Whole electrons as constraints: H₂SiF⁻ as the Si–F bond stretches, (6e, 6o)

The model geometry is Cs, with these bond lengths in Å: Si–F 1.71; each Si–H 1.57. Angles: H1–Si–H2 90°, H1–Si–F 99°. From there Si–F is set to r = 1.71, 3.4, 4.3 and 5.5 Å, the pieces moving rigidly. At each point H is the Coulomb Hamiltonian of 6 electrons in the 6 active orbitals of a ¹A′ CASSCF/cc-pVDZ solution, with 10 inner orbitals (8 a′, 2 a″) kept full. This finite model is defined by its integrals in double precision, and its lower bounds say nothing about the continuum.

The active orbitals are rotated to diagonalize their Löwdin population on one side of the bond, A (F), assigned to A if that exceeds ½, and made natural within each side. At 5.5 Å, A has orbitals 1 and 2 of these (Cs labels), where outer means beyond the valence shells:
1 (a′): on F; F 2p 83%, F 2s 17%
2 (a′): outer F p
3 (a′): σ(Si–H); H 1s 49%, Si 3p 47%
4 (a″): σ(Si–H); H 1s 59%, Si 3p 40%
5 (a″): σ*(Si–H); Si 3p 55%, H 1s 40%
6 (a′): σ*(Si–H); H 1s 45%, Si 3p 35%

E(r) is H's lowest singlet eigenvalue, in millihartree (mEh) from −389.590 hartree, and the stretching energy is E(5.5 Å) − E(1.71 Å). Do the density-matrix lower bounds share out fractions of an electron, and what does it buy to forbid that?

Energy bounds are rounded outwards (lower ones down, upper ones up). The gaps and percentages that follow come from the printed numbers, and are rounded up where marked ≤.

⟨H⟩ is linear in the one- and two-electron density matrices (the moments), so its minimum under conditions that every state obeys is a lower bound, here certified in interval arithmetic. The minimizing moments are called the optimum. With annihilators a, occupations n = a†a and their total N, ⟨B†B⟩ ≥ 0 for any linear combination B of monomials aa (D), a†a† (Q) or a†a (G). For aaa (T1) or a†aa (T2), the three-electron terms cancel in ⟨B†B + BB†⟩ ≥ 0. The moments are spin-invariant, and obey the sum rules ⟨X(N − 6)⟩ = ⟨XS_z⟩ = 0 for X = 1 or a†a.

A count K, meaning a sum of occupations with integer coefficients, has integer eigenvalues, so ⟨(K − j)(K − j − 1)⟩ ≥ 0 for every whole j. This cut is linear in the moments. It says that if ⟨K⟩ has the fractional part f, then K's variance is at least f(1 − f), where G only asks for 0.

Full CI gives a numerically exact trial state Ψ, and a stretching energy of 160.807 mEh. Each lower bound below is followed by its gap to the trial energy, as a share of that. N_A counts the active electrons on A, and is listed by its mean and variance (rounded and uncertified).
r | E ≤ | N_A in Ψ | E ≥ by DQG | its N_A | E ≥ by DQG+T1+T2 | its N_A
1.71 Å | −0.479 | 1.346, 0.369 | −1.189 (0.44%) | 1.345, 0.369 | −0.481 (≤ 0.0013%) | 1.346, 0.369
3.4 Å | 125.160 | 1.661, 0.233 | 124.422 (0.46%) | 1.660, 0.233 | 125.158 (≤ 0.0013%) | 1.661, 0.233
4.3 Å | 151.986 | 2.000, 0.000 | 151.402 (0.36%) | 2.000, 0.000 | 151.985 (≤ 0.00063%) | 2.000, 0.000
5.5 Å | 160.328 | 2.000, 0.000 | 159.742 (0.36%) | 2.000, 0.000 | 160.327 (≤ 0.00063%) | 2.000, 0.000
At 5.5 Å neither optimum clearly breaks the cut for N_A, but other counts can still be too sharp. (A's number of orbitals is 2 at 5.5 Å but 1 at 1.71 Å and 1 at 3.4 Å, which shifts N_A between rows by itself.)

At 5.5 Å, Ψ has the leading weights |202200⟩ 0.972, |201111⟩ 0.011, |202020⟩ 0.0050, |022200⟩ 0.0036 (digits are occupations), and the mean occupations 1.99, 0.01, 1.98, 1.97, 0.02, 0.02. The DQG optimum has 1.99, 0.01, 1.98, 1.97, 0.03, 0.02. A search over coefficients 0 and ±1 now adds, one at a time, cuts that are violated by over 0.001 (n with no arrow counts both spins). Each line describes the optimum under the cuts above it, only the first few are shown, and a sum marked ≈ was taken before rounding. From DQG, each line's cut is the best of up to six tried.

From DQG, where E ≥ 159.742:
K = n₁ + n₂ − n₆↓ has the mean 1.9879 and the variance 0.0108, below 0.9879×0.0121 = 0.0120 (in Ψ, 1.9877 and 0.0122). Imposing ⟨(K − 1)(K − 2)⟩ ≥ 0 gives E ≥ 159.755, with 2.2% of the gap closed.
K = n₃↑ + n₄↑ + n₆↓ − n₁↓ − n₂↓ has the mean 0.9868 and the variance 0.0112, below 0.9868×0.0132 = 0.0130 (in Ψ, 0.9875 and 0.0123). Imposing ⟨K(K − 1)⟩ ≥ 0 gives E ≥ 159.782, with 6.8% of the gap closed so far.

At 3.4 Å, the orbitals are 1 [F 2p, a′], 2 [σ(Si–H), a′], 3 [σ(Si–H), a″], 4 [partly outer, a′], 5 [σ*(Si–H), a′] and 6 [σ*(Si–H), a″], with the first on A. Ψ has the leading weights |222000⟩ 0.649, |122100⟩ 0.323, |211011⟩ 0.0071, |022200⟩ 0.0042, and the mean occupations 1.66, 1.98, 1.97, 0.34, 0.02, 0.02. The DQG optimum has 1.66, 1.98, 1.97, 0.34, 0.02, 0.03.

From DQG, where E ≥ 124.422:
K = n₁↑ + n₄↑ + n₆↑ has the mean 1.0128 and the variance 0.0115, below 0.0128×0.9872 = 0.0126 (in Ψ, 1.0120 and 0.0119). Imposing ⟨(K − 1)(K − 2)⟩ ≥ 0 gives E ≥ 124.465, with 5.8% of the gap closed.
K = n₃↓ + n₅↑ + n₆↑ has the mean 1.0114 and the variance 0.0100, below 0.0114×0.9886 = 0.0113 (in Ψ, 1.0104 and 0.0105). Imposing ⟨(K − 1)(K − 2)⟩ ≥ 0 gives E ≥ 124.504, with 11% of the gap closed so far.

The lower bounds after a few rounds of such cuts, with the share of each gap that the cut for N_A alone closes, and that all of them close (– if the search found none violated by over 0.001 at the start, or there was no gap):
r | DQG and cuts | N_A alone | all cuts | DQG+T1+T2 and cuts | N_A alone | all cuts
1.71 Å | −1.189 (0.44%) | – | – | −0.481 (≤ 0.0013%) | – | –
3.4 Å | 124.504 (0.41%) | – | 11% | 125.158 (≤ 0.0013%) | – | –
4.3 Å | 151.419 (0.35%) | – | 2.9% | 151.985 (≤ 0.00063%) | – | –
5.5 Å | 159.782 (0.34%) | – | 6.8% | 160.327 (≤ 0.00063%) | – | –

At 5.5 Å, DQG with cuts (2.4 s, the whole search included) is still looser than DQG+T1+T2 without (1.4 s). In this orbital space the stretching energy is at least 159.742 − (−0.479) = 160.221 mEh by DQG, and at least 160.327 − (−0.479) = 160.806 by DQG+T1+T2.